Weighted clusters for a compass-type model on the bilayer square lattice, K = (−0.5, −1)

Spins 1/2 with Pauli matrices σ = (X, Y, Z) sit on the infinite bilayer square lattice. Its 2D cell has four sites (A1 to A4), and A2(−1,0) is A2 shifted by (−1,0) cells. Each cell's ten bonds form two symmetry classes:
class 1, K₁ = −0.5: x-bonds A1–A2(−1,0), A1–A2(0,−1), A3–A4, A3–A4(1,1); y-bonds A1–A2, A1–A2(−1,−1), A3–A4(1,0), A3–A4(0,1) (in a layer, making separate nets)
class 2, K₂ = −1: x-bond A1–A4; y-bond A2–A3 (rungs, making dimers)
H = Σ K σᵞᵢσᵞⱼ counts each bond once. Here γ is the bond's own axis. Bound the ground-state energy per site, e.

Bounds are rounded outwards (lower ones down, upper ones up), and a tiny safety margin can shift even round values. Gaps and percentages come from the printed numbers.

Let k₁, k₂ be the means of ⟨σᵞσᵞ⟩ over each class. Then e = −k₁ − 0.5 k₂. A symmetry that permutes the bonds' axes permutes X, Y and Z with them, by a rotation that includes time reversal if the permutation is odd. A site's half of its bonds splits by axis into anticommuting sums, with norms (1, 0.5) at A1. Their squares add, so e ≥ −√(1² + 0.5²) ≥ −1.1181.

Any state bounds e from above. These repeat a unit along the given cell vectors, perhaps with commuting or disjoint gates on top, so that interval arithmetic can evaluate them on the infinite lattice.
optimized unit | repeated by | e ≤
four unentangled spins | (1,0) (0,1) | −0.8090
four spins with 10 commuting gates exp(−iθSᶻSᶻ), one a bond, in local axes | (1,0) (0,1) | −0.8463
one 16-site cluster | (2,0) (1,−2) | −0.8386
one 16-site cluster joined by four 4-site gates | (2,−2) (1,1) | −0.8554

For Anderson's cluster bound, spread one cell's total couplings, −4 for k₁ and −2 for k₂, over the matching terms in a cluster, to make an operator W. Averaged over its symmetry copies, ⟨W⟩ = 4e in the ground state, so e ≥ λ/4 for its lowest eigenvalue λ. The weights can be tuned, and other terms added with weights that cancel over equivalent places, since neither changes that average. These are six of 50 clusters tried with tuned weights, each the best trade-off of bound and simplicity in its size range, except IV, picked as a weaker contrast:
I, a square with one of its twelve neighbours: A1, A2, A3, A4, A1(0,1)
II, a square with three of its twelve neighbours: A1, A2, A3, A4, A1(0,1), A2(−1,0), A3(−1,0)
III, a square with five of its twelve neighbours: A1, A2, A3, A4, A1(0,1), A2(−1,0), A3(−1,0), A4(0,1), A1(1,0)
IV, a class-2 bond with its eight neighbours: A1, A4, A2, A3(−1,0), A3(0,−1), A2(−1,−1), A3, A2(−1,0), A2(0,−1), A3(−1,−1)
V, a square with seven of its twelve neighbours: A1, A2, A3, A4, A1(0,1), A2(−1,0), A3(−1,0), A4(0,1), A1(1,0), A2(0,−1), A4(1,0)
VI, a square with eight of its twelve neighbours: A1, A2, A3, A4, A1(1,0), A1(0,1), A3(−1,0), A3(0,−1), A2(−1,0), A2(0,−1), A4(1,0), A4(0,1)

The table has certified lower bounds on e, with the number of free weights in brackets. The gap is from a row's best bound to the best trial state's energy, relative to that energy's magnitude, 0.8554.
cluster | sites | bonds by class | equal weights | tuned weights | added pair terms | added four-site terms | gap | seconds
I | 5 | 3+2 | −1.0564 | −1.0001 (3) | −1.0001 (14) | −1.0001 (28) | 17% | 0.1
II | 7 | 6+3 | −0.9824 | −0.9534 (7) | −0.9527 (47) | not run | 11% | 0.5
III | 9 | 9+4 | −0.9518 | −0.9369 (11) | −0.9230 (81) | not run | 7.9% | 11
IV | 10 | 8+5 | −1.0070 | −0.9576 (2) | −0.9193 (11) | not run | 7.5% | 0.7
V | 11 | 12+5 | −0.9390 | −0.9164 (15) | −0.9079 (133) | not run | 6.1% | 26
VI | 12 | 14+6 | −0.9119 | −0.9037 (4) | −0.9030 (28) | not run | 5.6% | 3
On VI, tuned weights close 15% of the gap from −0.9119 and added pair terms 1.2%.

Number the sites of VI from 1 to 12. Each row's terms share its weight evenly.
for | terms | equal weight | mean in a ground state of that W | tuned weight
k₁ | 1–2, 3–4 | −4/7 | 0.479 | −1
k₁ | 1–9, 1–10, 3–11, 3–12 | −8/7 | 0.572 | −1
k₁ | 2–5, 2–6, 4–7, 4–8 | −8/7 | 0.627 | −1.2
k₁ | 5–10, 6–9, 7–12, 8–11 | −8/7 | 0.538 | −0.8
k₂ | 1–4, 2–3 | −2/3 | 0.634 | −1.2
k₂ | 5–11, 6–12, 7–9, 8–10 | −4/3 | 0.724 | −0.8
Equal weights let k₁ be 0.479 on 1–2 but 0.627 on the equivalent 2–5. Tuning gives these two terms the weights −0.50 and −0.30, and both means become 0.552 in a mixture of the tuned W's lowest states. With these rounded weights, interval Cholesky factorization proves W ≥ −3.6153, so e ≥ −0.9039. The table's −0.9037 comes from a separate certificate, with the weights tuned to seven decimals.

That optimum still tells apart operators that the lattice makes equivalent. Added terms equalize the set below, the best of up to four tried, using three of the 24 further free weights.
added terms | mean beforehand | weight
X₁X₃, Y₁Y₃ | 0.514 | 0.18
X₂X₁₁, X₂X₁₂, Y₄Y₉, Y₄Y₁₀ | 0.502 | 0.02
X₄X₉, X₄X₁₀, Y₂Y₁₁, Y₂Y₁₂ | 0.494 | −0.17
X₅X₈, X₆X₇, Y₅Y₈, Y₆Y₇ | 0.497 | −0.03
The six earlier weights are now −1.03, −0.75, −1.36, −0.86, −1.18, −0.82. With this rounding, W ≥ −3.6126, so e ≥ −0.9032, a gain of 0.0007. The table's −0.9030 comes from a separate certificate, with all 28 free weights tuned to seven decimals.

The best lower bound is the table's entry for VI with added pair terms, whose certificate isn't printed. So −0.9030 ≤ e ≤ −0.8554, which is 0.0464 to 0.0940 below the unentangled state's −0.8090. Diagonalizing 16 sites with periods (2,0) (0,2) gives an uncertified −0.8791.
uncertified mean | optimum of cluster VI | best trial state | difference × coefficient in e
k₁ | 0.5526 | 0.5024 | 0.0502
k₂ | 0.7006 | 0.7062 | −0.0028
The last column adds up to 0.0474, which differs from cluster VI's gap of 0.0476 owing to rounding.

Retuning cluster V, without added terms, at other values of K₁ gives these bounds, beside its uncertified means:
K₁ | e ≥ | k₁ | k₂
−1.1 | −1.6325 | 0.62 | 0.55
−0.9 | −1.3876 | 0.61 | 0.59
−0.7 | −1.1479 | 0.59 | 0.64
−0.3 | −0.7004 | 0.51 | 0.79
−0.1 | −0.5306 | 0.29 | 0.95
0.3 | −0.7004 | −0.51 | 0.79
Used as a trial state at another K₁, the original ground state has energy e + (2k₁)(K₁ + 0.5), which can't be below that row's bound. Since e ≤ −0.8554, K₁ = −0.1 gives k₁ ≥ (−0.5306 + 0.8554)/0.8 ≥ 0.406 and K₁ = −1.1 gives k₁ ≤ (−1.6325 + 0.8554)/(−1.2) ≤ 0.648.